Order of two Bloch levels at R in a simple cubic lattice with space group Pn3̄m

A particle in the infinite continuum has H = −∇² + V, with

V = 0.4 C₁ + 1.5 C₂
C₁ = cos(x + y) − cos(x − y) + cyclic
C₂ = cos x cos y cos z

Lengths are in units of a/2π and energies of (2πħ/a)²/2m, for a cube of side a. Reciprocal vectors G = (h, j, l) have integer entries, and |G|² = h² + j² + l².

At Bloch vector k = (1/2, 1/2, 1/2), sector A is even under (x, y, z) → (y, x, z), and odd under (−y + π, −x + π, z) and (x + π, y + π, −z). Sector B is even under (x + π, −y, z + π) and (x, z, y), and odd under (−x, y + π, z + π). Bound their lowest levels, E_A and E_B, and Δ = E_B − E_A. “+ cyclic” adds the two images, under x → y → z → x, of all the terms before it in its sum.

Bounds are rounded outwards (lower ones down, upper ones up). Percentages, and bounds on Δ for this V, come from the printed numbers.

Term by term V ≥ −(0.4×6 + 1.5×1) = −3.9, and subdividing the cell proves V ≥ v = −2.41.

Sector A has symmetrized waves of kinetic energy 0.75, 2.75, 2.75, …, of which 14 are needed.

function | kinetic energy t | mean square
f₁ = cos(x/2 + y/2) cos(z/2) | 0.75 | 1/4
f₂ = sin(3x/2 + y/2) sin(z/2) + sin(x/2 + 3y/2) sin(z/2) | 2.75 | 1/2
f₃ = cos(3x/2 − y/2) cos(z/2) + cos(x/2 − 3y/2) cos(z/2) | 2.75 | 1/2
f₄ = cos(x/2 + y/2) cos(3z/2) | 2.75 | 1/4
f₅ = cos(3x/2 + 3y/2) cos(z/2) | 4.75 | 1/4
f₆ = sin(3x/2 + y/2) sin(3z/2) + sin(x/2 + 3y/2) sin(3z/2) | 4.75 | 1/2
f₇ = cos(3x/2 − y/2) cos(3z/2) + cos(x/2 − 3y/2) cos(3z/2) | 4.75 | 1/2
f₈ = cos(5x/2 + y/2) cos(z/2) + cos(x/2 + 5y/2) cos(z/2) | 6.75 | 1/2
f₉ = sin(5x/2 − y/2) sin(z/2) − sin(x/2 − 5y/2) sin(z/2) | 6.75 | 1/2
f₁₀ = cos(3x/2 + 3y/2) cos(3z/2) | 6.75 | 1/4
f₁₁ = sin(5x/2 + 3y/2) sin(z/2) + sin(3x/2 + 5y/2) sin(z/2) | 8.75 | 1/2
f₁₂ = cos(5x/2 + y/2) cos(3z/2) + cos(x/2 + 5y/2) cos(3z/2) | 8.75 | 1/2
f₁₃ = sin(5x/2 − y/2) sin(3z/2) − sin(x/2 − 5y/2) sin(3z/2) | 8.75 | 1/2
f₁₄ = sin(5x/2 + 3y/2) sin(3z/2) + sin(3x/2 + 5y/2) sin(3z/2) | 10.75 | 1/2

C₁f₁ = (1/2) f₁ − (1/2) f₂ − (1/2) f₃ + (1/2) f₅ − (1/2) f₆
C₂f₁ = (1/8) f₁ + (1/8) f₃ + (1/8) f₄ + (1/8) f₅ + (1/8) f₇ + (1/8) f₁₀
Vf₁ = 0.3875 f₁ − 0.2 f₂ − 0.0125 f₃ + 0.1875 f₄ + 0.3875 f₅ − 0.2 f₆ + 0.1875 f₇ + 0.1875 f₁₀
C₁f₂ = −f₁ − (1/2) f₂ − (1/2) f₃ + f₄ + f₅ + (1/2) f₇ + (1/2) f₈ − (1/2) f₉ − f₁₀ + (1/2) f₁₁ − (1/2) f₁₂
C₂f₂ = −(1/8) f₂ + (1/8) f₆ − (1/8) f₉ − (1/8) f₁₁ + (1/8) f₁₃ + (1/8) f₁₄
Vf₂ = −0.4 f₁ − 0.3875 f₂ − 0.2 f₃ + 0.4 f₄ + 0.4 f₅ + 0.1875 f₆ + 0.2 f₇ + 0.2 f₈ − 0.3875 f₉ − 0.4 f₁₀ + 0.0125 f₁₁ − 0.2 f₁₂ + 0.1875 f₁₃ + 0.1875 f₁₄

So f₁ has energy θ = 0.75 + 0.3875 = 1.1375, and squared couplings (after normalization) w₂ = 0.2²×2 = 0.08, w₃ = 0.0125²×2 = 0.0003125, w₄ = 0.1875² = 9/256, w₅ = 0.3875² = 961/6400, w₆ = 0.2²×2 = 0.08, w₇ = 0.1875²×2 = 0.0703125 and w₁₀ = 0.1875² = 9/256. Orthogonal to f₁ and f₂, H ≥ t + v ≥ 2.75 − 2.41 = 0.34. So E = 0.207 is a lower bound if the Schur complement of H − E on f₁ and f₂ is nonnegative. Each other function lowers that by at most the product of its couplings over t + v − E, which leaves 1/4 × [[a, b], [b, c]], with
a = 0.9305 − (227/6400)/0.133 − (1923/6400)/2.133 − (9/256)/4.133 ≥ 0.5144
c = 4.311 − 0.24/0.133 − 0.3103125/2.133 − 0.5403125/4.133 − 0.150625/6.133 − 0.0703125/8.133 ≥ 2.197
|b| = |−0.4 − 0.08/0.133 − 0.155/2.133 + 0.075/4.133| ≤ 1.0561
As a > 0 and ac ≥ b², E_A ≥ 0.207. From above, f₁ + u f₂ has energy (1.1375 − 0.8 u + 4.725 u²)/(1 + 2 u²), and u = 0.16 gives E_A ≤ 1.076.

Sector B starts at t = 0.75, 2.75, 2.75, …, of which nine are needed.

function | t | mean square
g₁ = cos(x/2 + y/2) sin(z/2) − sin(x/2 − y/2) cos(z/2) | 0.75 | 1/2
g₂ = sin(3x/2 + y/2) cos(z/2) + cos(3x/2 − y/2) sin(z/2) | 2.75 | 1/2
g₃ = sin(x/2 + 3y/2) cos(z/2) − cos(x/2 − 3y/2) sin(z/2) + cos(x/2 + y/2) sin(3z/2) + sin(x/2 − y/2) cos(3z/2) | 2.75 | 1
g₄ = cos(3x/2 + 3y/2) sin(z/2) + sin(3x/2 − 3y/2) cos(z/2) + sin(3x/2 + y/2) cos(3z/2) − cos(3x/2 − y/2) sin(3z/2) | 4.75 | 1
g₅ = sin(x/2 + 3y/2) cos(3z/2) + cos(x/2 − 3y/2) sin(3z/2) | 4.75 | 1/2
g₆ = cos(5x/2 + y/2) sin(z/2) − sin(5x/2 − y/2) cos(z/2) | 6.75 | 1/2
g₇ = cos(3x/2 + 3y/2) sin(3z/2) − sin(3x/2 − 3y/2) cos(3z/2) | 6.75 | 1/2
g₈ = sin(5x/2 + 3y/2) cos(z/2) − cos(5x/2 − 3y/2) sin(z/2) + cos(5x/2 + y/2) sin(3z/2) + sin(5x/2 − y/2) cos(3z/2) | 8.75 | 1
g₉ = sin(5x/2 + 3y/2) cos(3z/2) + cos(5x/2 − 3y/2) sin(3z/2) | 10.75 | 1/2

C₁g₁ = (1/2) g₁ − g₂ + (1/2) g₄ + (1/2) g₅
C₂g₁ = −(1/8) g₁ − (1/8) g₂ + (1/8) g₃ − (1/8) g₄ + (1/8) g₅ + (1/8) g₇
Vg₁ = 0.0125 g₁ − 0.5875 g₂ + 0.1875 g₃ + 0.0125 g₄ + 0.3875 g₅ + 0.1875 g₇
C₁g₂ = −g₁ − (1/2) g₂ − (1/2) g₃ + (1/2) g₄ + g₆ + (1/2) g₇ + (1/2) g₈
C₂g₂ = −(1/8) g₁ + (1/8) g₃ + (1/8) g₅ − (1/8) g₆ + (1/8) g₈ + (1/8) g₉
Vg₂ = −0.5875 g₁ − 0.2 g₂ − 0.0125 g₃ + 0.2 g₄ + 0.1875 g₅ + 0.2125 g₆ + 0.2 g₇ + 0.3875 g₈ + 0.1875 g₉

Here θ = 0.75 + 0.0125 = 0.7625, and w₂ = 0.5875² = 2209/6400, w₃ = 0.1875²×2 = 0.0703125, w₄ = 0.0125²×2 = 0.0003125, w₅ = 0.3875² = 961/6400 and w₇ = 0.1875² = 9/256. Keeping g₁ and g₂, with E = 0.15 below 2.75 − 2.41:
a = 0.6125 − 0.0703125/0.19 − (963/6400)/2.19 − (9/256)/4.19 ≥ 0.1653
c = 2.4 − 0.0003125/0.19 − (737/6400)/2.19 − (109/1280)/4.19 − 0.3003125/6.19 − (9/256)/8.19 ≥ 2.2726
|b| = |−0.5875 + 0.0046875/0.19 − (497/6400)/2.19 − 0.0375/4.19| ≤ 0.6073
As a > 0 and ac ≥ b², E_B ≥ 0.15. From above, g₁ + u g₂ has energy (0.7625 − 1.175 u + 2.55 u²)/(1 + u²), and u = 0.3 gives E_B ≤ 0.587.

So far −0.926 ≤ Δ ≤ 0.38, which leaves the order open. Now let P project on a sector's n functions of least kinetic energy, listed above or not. Ritz's upper bound ignores the rest. Schur's lower bound keeps the couplings to them, but lowers V to −2.41 among them. Aronszajn's lowers W = V + 2.41 ≥ 0 to WP(PWP)⁻¹PW, and also bounds the second level, which Temple's inequality needs.

sector | n | Ritz (upper) | Schur | Aronszajn | Temple | (upper − best lower)/splitting | time
A | 1 | 1.14 | 0.19 | 0.24 | no bound | 204% | 5 ms
A | 4 | 1.04 | 0.79 | 0.82 | 0.61 | 50% | 4 ms
A | 11 | 0.9383 | 0.9327 | 0.9331 | 0.9089 | 1.2% | 6 ms
A | 26 | 0.93432 | 0.93419 | 0.93419 | 0.93312 | 0.029% | 7 ms
A | 60 | 0.93421630 | 0.93421536 | 0.93421537 | 0.93419926 | 0.00021% | 13 ms
B | 1 | 0.77 | −0.16 | −0.04 | no bound | 184% | 4 ms
B | 3 | 0.56 | 0.42 | 0.43 | 0.35 | 29% | 6 ms
B | 8 | 0.4980 | 0.4910 | 0.4913 | 0.4748 | 1.5% | 5 ms
B | 22 | 0.492833 | 0.492813 | 0.492813 | 0.492676 | 0.0045% | 7 ms
B | 50 | 0.49281579 | 0.49281576 | 0.49281576 | 0.49281556 | 6.8×10⁻⁶% | 9 ms

Hence −0.44140054 ≤ Δ ≤ −0.44139958, and B is lower. Among all the levels at this k (uncertified), E_A is shared by bands 6 to 8 and E_B is shared by bands 3 to 5.

First-order perturbation theory gives Δ = −0.375. Second order gives 1.1375 − (739/6400)/2 − (1923/6400)/4 − (9/256)/6 ≈ 0.9988 for A, which is provably too high, by about 15% of |Δ|. For B it gives 0.7625 − (2659/6400)/2 − (963/6400)/4 − (9/256)/6 ≈ 0.5113, which is provably too high, by about 4.2% of |Δ|.

With λV in place of V, the two unrounded second-order sums predict Δ ≈ −0.375 λ − 0.1125 λ².

λ | predicted | certified Δ
−1 | 0.263 | [0.279, 0.280]
0.25 | −0.101 | [−0.101, −0.100]
0.5 | −0.216 | [−0.213, −0.212]
1 | −0.488 | [−0.442, −0.441]
2 | −1.20 | [−0.619, −0.618]
4 | −3.30 | [−0.390, −0.389]